Two-electron density-matrix bounds for sulfur difluoride (SF₂), (12e, 8o)

The model geometry is C2v, with these bond lengths in Å: each S–F 1.61. Angle: F1–S–F2 99°. H is the Coulomb Hamiltonian of 12 electrons in the 8 natural orbitals of a ¹A₁ CASSCF/cc-pVDZ solution, with 11 inner orbitals (5 a₁, 1 a₂, 2 b₁, 3 b₂) kept full. This finite model is defined by its integrals in double precision, and its lower bounds say nothing about the continuum.

Orbitals (C2v labels; main atomic weights):
1 (b₁): S 3pπ
2 (a₁): σ(S–F); S 3s 64%, F 2p 26%
3 (a₁): nonbonding; F 2p 76%, S 3s 22%
4 (b₂): nonbonding; F 2p 95%
5 (a₁): σ(S–F); F 2p 65%, S 3p 32%
6 (b₂): σ(S–F); F 2p 79%, S 3p 18%
7 (a₁): σ*(S–F); S 3p 50%, F 2p 27%
8 (b₂): σ*(S–F); S 3p 64%, F 2p 21%, non-valence 10%

The determinant Φ with occupations |22222200⟩ lies at −596.3306 hartree. E is H's lowest singlet eigenvalue, in millihartree (mEh) from there, and −E will be called the correlation energy. How closely does each positivity condition bound E, and what does it forbid?

Energy bounds are rounded outwards (lower ones down, upper ones up). The gaps and percentages that follow come from the printed numbers, and are rounded down where marked ≥.

⟨H⟩ is linear in the one- and two-electron density matrices (the moments), so its minimum under conditions that every state obeys is a lower bound, here certified in interval arithmetic. The minimizing moments are called the optimum. With annihilators a, occupations n = a†a and their total N, ⟨B†B⟩ ≥ 0 for any linear combination B of monomials aa (D), a†a† (Q) or a†a (G). For aaa (T1) or a†aa (T2), the three-electron terms cancel in ⟨B†B + BB†⟩ ≥ 0. The moments are spin-invariant, and obey the sum rules ⟨X(N − 12)⟩ = ⟨XS_z⟩ = 0 for X = 1 or a†a. So the 12 electrons form 21 singlet and 45 triplet pairs, and the 4 holes 3 and 3. The 403 distinct moments fill blocks of these sizes.
operators | A₁ | A₂ | B₁ | B₂
D, Q, spin 0 | 17 | 3 | 4 | 12
D, Q, spin 1 | 9 | 3 | 4 | 12
G, spin 0 | 26 | 6 | 8 | 24
G, spin 1 | 26 | 6 | 8 | 24
T1, spin 1/2 | 60 | 24 | 25 | 59
T1, spin 3/2 | 16 | 12 | 9 | 19
T2, spin 1/2 | 184 | 72 | 76 | 180
T2, spin 3/2 | 76 | 36 | 34 | 78

H couples Φ by V = 182 mEh to a function with occupations |22221111⟩ that lies Δ = 1832 above it, so those two alone reach about Δ/2 − √(V² + Δ²/4) = −18. Full CI (120 ¹A₁ functions) gives a state Ψ with the leading weights |22222200⟩ 0.963, |22221111⟩ 0.013, |22222020⟩ 0.0046, |22220220⟩ 0.0043, |22222002⟩ 0.0027, |22220202⟩ 0.0025 and occupations 1.999, 1.998, 1.995, 1.995, 1.969, 1.968, 0.041, 0.035. Ψ proves E ≤ −65.2624 and is numerically exact, so a lower bound's gap to that is its own slack. Among cheaper upper bounds, CISD (38 functions) gives −62.8 and CISDT (83 functions) gives −64.51.

In the ladder, Pauli caps each spin orbital at one electron. An eigenvalue is the least value of a condition's mean square over B with coefficients of norm 1, and the last column has those below −10⁻⁵ of the next two conditions, at each optimum.
conditions | E ≥ | gap | gap over −E | seconds | eigenvalues
D | −15709 | 15643.7376 | 23971% | 0.05 | Q −5.0, G −30
D+Pauli | −10155 | 10089.7376 | 15460% | 0.05 | Q −1.0, G −10
DQ | −136.1 | 70.8376 | 109% | 0.07 | G −0.18, T1 −0.078
DG | −94.0 | 28.7376 | 44% | 0.09 | Q −0.069, T1 −0.032
DQG | −67.023 | 1.7606 | 2.7% | 0.1 | T1 −0.0012, T2 −0.0020
DQG+T1 | −66.734 | 1.4716 | 2.3% | 0.3 | T2 −0.0014
DQG+T2 | −65.3118 | 0.0494 | 0.076% | 1.7 | –
DQG+T1+T2 | −65.3118 | 0.0494 | 0.076% | 1.9 | –

D alone lets orbital 6 [σ(S–F)] hold 4.91 electrons, and Pauli closes 36% of the D gap.

The D+Pauli optimum violates Q, for example on orbital 8 [σ*(S–F)]. For B = a†₈↑a†₈↓, B†B = (1−n₈↑)(1−n₈↓) = 1 − n₈↑ − n₈↓ + n₈↑n₈↓ has the mean 0.974 in Ψ, but −0.907 in that optimum. In all, Q closes 99.3% of the D+Pauli gap. Imposing this inequality alone gives E ≥ −10117, or 0.4% of the gain from Q.

The DQ optimum violates G, for example on orbitals 3 [nonbonding], 6 [σ(S–F)] and 7, 8 [σ*(S–F)]. Take B₁ = a†₇↑a₆↑, B₂ = a†₇↓a₆↓, B₃ = a†₃↑a₈↑ and B₄ = a†₃↓a₈↓.
rounded mean of | Ψ | DQ
B₁†B₁ = n₆↑(1−n₇↑) = n₆↑ − n₆↑n₇↑ | 0.973 | 0.946
B₂†B₂ = n₆↓(1−n₇↓) = n₆↓ − n₆↓n₇↓ | 0.973 | 0.946
B₃†B₃ = (1−n₃↑)n₈↑ = n₈↑ − n₃↑n₈↑ | 0.002 | 0.021
B₄†B₄ = (1−n₃↓)n₈↓ = n₈↓ − n₃↓n₈↓ | 0.002 | 0.021
B₁†B₂ = a†₆↑a₇↑a†₇↓a₆↓ = −a†₆↑a†₇↓a₇↑a₆↓ | 0.001 | 0.000
B₁†B₃ = a†₆↑a₇↑a†₃↑a₈↑ = −a†₃↑a†₆↑a₈↑a₇↑ | 0.025 | 0.134
B₁†B₄ = a†₆↑a₇↑a†₃↓a₈↓ = −a†₃↓a†₆↑a₈↓a₇↑ | 0.012 | 0.084
B₂†B₃ = a†₆↓a₇↓a†₃↑a₈↑ = −a†₃↑a†₆↓a₈↑a₇↓ | 0.012 | 0.084
B₂†B₄ = a†₆↓a₇↓a†₃↓a₈↓ = −a†₃↓a†₆↓a₈↓a₇↓ | 0.025 | 0.134
B₃†B₄ = a†₈↑a₃↑a†₃↓a₈↓ = −a†₃↓a†₈↑a₈↓a₃↑ | 0.001 | 0.001
For B = B₁ + B₂ − 3B₃ − 3B₄, the last column gives ⟨B†B⟩ = 0.946 + 0.946 + 9×0.021 + 9×0.021 + 2×0.000 − 6×0.134 − 6×0.084 − 6×0.084 − 6×0.134 + 18×0.001 = −0.328, against 1.558 in Ψ. In all, G closes 98% of the DQ gap. Imposing this 4×4 block alone gives E ≥ −132.8, or 4.8% of the gain from G. All of G on these 4 orbitals gives E ≥ −120.4, or 23% of that gain.

The DG optimum violates Q, for example on orbital 1 [S 3pπ]. For B = a†₁↑a†₁↓, B†B = (1−n₁↑)(1−n₁↓) = 1 − n₁↑ − n₁↓ + n₁↑n₁↓ has the rounded mean 0.000 in Ψ, but −0.017 in that optimum. In all, Q closes 94% of the DG gap. Imposing this inequality alone gives E ≥ −92.5, or 5.6% of the gain from Q.

The DQG optimum violates T1, for example on orbitals 3 [nonbonding], 5, 6 [σ(S–F)] and 7, 8 [σ*(S–F)]. Take B₁ = a₆↑a₅↓a₃↑, B₂ = a₆↓a₅↑a₃↑, B₃ = a₈↑a₇↓a₃↑ and B₄ = a₈↓a₇↑a₃↑ (braces are anticommutators).
rounded mean of | Ψ | DQG
{B₁†, B₁} = n₃↑n₅↓n₆↑ + (1−n₃↑)(1−n₅↓)(1−n₆↑) = 1 − n₃↑ − n₅↓ − n₆↑ + n₃↑n₅↓ + n₃↑n₆↑ + n₅↓n₆↑ | 0.97409 | 0.97328
{B₂†, B₂} = n₃↑n₅↑n₆↓ + (1−n₃↑)(1−n₅↑)(1−n₆↓) | 0.97322 | 0.97249
{B₃†, B₃} = n₃↑n₇↓n₈↑ + (1−n₃↑)(1−n₇↓)(1−n₈↑) | 0.00755 | 0.00773
{B₄†, B₄} = n₃↑n₇↑n₈↓ + (1−n₃↑)(1−n₇↑)(1−n₈↓) | 0.00753 | 0.00746
{B₁†, B₂} = [n₃↑ + (1−n₃↑)]a†₅↓a†₆↑a₆↓a₅↑ = a†₅↓a†₆↑a₆↓a₅↑ | −0.00634 | −0.00632
{B₁†, B₃} = [n₃↑ + (1−n₃↑)]a†₅↓a†₆↑a₈↑a₇↓ = a†₅↓a†₆↑a₈↑a₇↓ | −0.05279 | −0.04999
{B₁†, B₄} = [n₃↑ + (1−n₃↑)]a†₅↓a†₆↑a₈↓a₇↑ = a†₅↓a†₆↑a₈↓a₇↑ | 0.05843 | 0.06220
{B₂†, B₃} = [n₃↑ + (1−n₃↑)]a†₅↑a†₆↓a₈↑a₇↓ = a†₅↑a†₆↓a₈↑a₇↓ | 0.05843 | 0.06220
{B₂†, B₄} = [n₃↑ + (1−n₃↑)]a†₅↑a†₆↓a₈↓a₇↑ = a†₅↑a†₆↓a₈↓a₇↑ | −0.05279 | −0.04999
{B₃†, B₄} = [n₃↑ + (1−n₃↑)]a†₇↓a†₈↑a₈↓a₇↑ = a†₇↓a†₈↑a₈↓a₇↑ | −0.00552 | −0.00485
For B = B₁ − B₂ + 8B₃ − 9B₄, the last column gives ⟨B†B + BB†⟩ = 0.97328 + 0.97249 + 64×0.00773 + 81×0.00746 + 2×0.00632 − 16×0.04999 − 18×0.06220 − 16×0.06220 − 18×0.04999 + 144×0.00485 = −0.05867, against 0.06652 in Ψ. In all, T1 closes 16% of the DQG gap. Imposing this 4×4 block alone gives E ≥ −67.007, or 5.5% of the gain from T1. All of T1 on these 5 orbitals gives E ≥ −66.995, or 9.7% of that gain.

The DQG optimum violates T2, for example on orbitals 5, 6 [σ(S–F)] and 7, 8 [σ*(S–F)]. Take B₁ = a†₅↓a₇↑a₆↑, B₂ = a†₆↓a₇↑a₅↑, B₃ = a†₅↓a₈↑a₅↑ and B₄ = a†₇↓a₈↑a₇↑.
rounded mean of | Ψ | DQG
{B₁†, B₁} = (1−n₅↓)n₆↑n₇↑ + n₅↓(1−n₆↑)(1−n₇↑) = n₅↓ − n₅↓n₆↑ − n₅↓n₇↑ + n₆↑n₇↑ | 0.00812 | 0.01038
{B₂†, B₂} = n₅↑(1−n₆↓)n₇↑ + (1−n₅↑)n₆↓(1−n₇↑) | 0.00828 | 0.00661
{B₃†, B₃} = n₅↑(1−n₅↓)n₈↑ + (1−n₅↑)n₅↓(1−n₈↑) | 0.00704 | 0.00654
{B₄†, B₄} = n₇↑(1−n₇↓)n₈↑ + (1−n₇↑)n₇↓(1−n₈↑) | 0.00325 | 0.00319
{B₁†, B₂} = −[n₇↑ + (1−n₇↑)]a†₆↑a†₆↓a₅↓a₅↑ = −a†₆↑a†₆↓a₅↓a₅↑ | −0.00715 | −0.00726
{B₁†, B₃} = [(1−n₅↓) + n₅↓]a†₆↑a†₇↑a₈↑a₅↑ = a†₆↑a†₇↑a₈↑a₅↑ | −0.00685 | −0.00753
{B₁†, B₄} = −[n₇↑ + (1−n₇↑)]a†₆↑a†₇↓a₈↑a₅↓ = −a†₆↑a†₇↓a₈↑a₅↓ | 0.00037 | −0.00070
{B₂†, B₃} = −[n₅↑ + (1−n₅↑)]a†₅↓a†₇↑a₈↑a₆↓ = −a†₅↓a†₇↑a₈↑a₆↓ | 0.00574 | 0.00407
{B₂†, B₄} = −[n₇↑ + (1−n₇↑)]a†₅↑a†₇↓a₈↑a₆↓ = −a†₅↑a†₇↓a₈↑a₆↓ | 0.00172 | 0.00264
{B₃†, B₄} = [n₈↑ + (1−n₈↑)]a†₅↑a†₇↓a₇↑a₅↓ = a†₅↑a†₇↓a₇↑a₅↓ | −0.00039 | 0.00017
For B = 2B₁ + 2B₂ + B₃ − B₄, the last column gives ⟨B†B + BB†⟩ = 4×0.01038 + 4×0.00661 + 0.00654 + 0.00319 − 8×0.00726 − 4×0.00753 + 4×0.00070 + 4×0.00407 − 4×0.00264 − 2×0.00017 = −0.00233, against 0.00667 in Ψ. In all, T2 closes 97% of the DQG gap. Imposing this 4×4 block alone gives E ≥ −67.011, or 0.7% of the gain from T2. All of T2 on these 4 orbitals gives E ≥ −66.973, or 2.9% of that gain.

The DQG+T1 optimum violates T2, for example on orbitals 1 [S 3pπ] and 4 [nonbonding]. For B = a†₁↓a₄↑a₁↑, {B†, B} = n₁↑(1−n₁↓)n₄↑ + (1−n₁↑)n₁↓(1−n₄↑) = n₁↓ − n₁↑n₁↓ + n₁↑n₄↑ − n₁↓n₄↑ has the rounded mean 0.00000 in Ψ, but −0.00010 in that optimum. In all, T2 closes 97% of the DQG+T1 gap. Imposing this inequality alone gives E ≥ −66.729, or 0.4% of the gain from T2. All of T2 on these 2 orbitals gives E ≥ −66.729, or 0.4% of that gain.

The optima's moments, here and above, are uncertified. In this selection, n with no arrow counts both spins, and S is an orbital's spin.
rounded mean of | Ψ | DQG+T1+T2 | DQG+T1 | DQG | DQ
n₁ | 1.999 | 1.999 | 1.999 | 1.999 | 1.999
n₂ | 1.998 | 1.998 | 1.998 | 1.997 | 1.995
n₃ | 1.995 | 1.995 | 1.995 | 1.994 | 1.947
n₄ | 1.995 | 1.995 | 1.994 | 1.994 | 1.941
n₅ | 1.969 | 1.969 | 1.968 | 1.968 | 1.954
n₆ | 1.968 | 1.968 | 1.967 | 1.967 | 1.952
n₇ | 0.041 | 0.041 | 0.043 | 0.043 | 0.106
n₈ | 0.035 | 0.035 | 0.037 | 0.037 | 0.107
a†₇↑a†₇↓a₆↓a₆↑ | −0.067 | −0.067 | −0.062 | −0.059 | −0.091
a†₇↑a†₇↓a₅↓a₅↑ | −0.065 | −0.065 | −0.073 | −0.076 | −0.086
a†₈↑a†₈↓a₆↓a₆↑ | −0.052 | −0.052 | −0.060 | −0.062 | −0.064
S₅·S₆ | −0.010 | −0.010 | −0.010 | −0.009 | −0.017
S₇·S₈ | −0.008 | −0.008 | −0.008 | −0.007 | 0.009

So −65.3118 ≤ E ≤ −65.2624. CISD provably holds at least 62.8/67.023 ≥ 93.6% of the correlation energy by DQG, and 62.8/65.3118 ≥ 96.1% by DQG+T1+T2.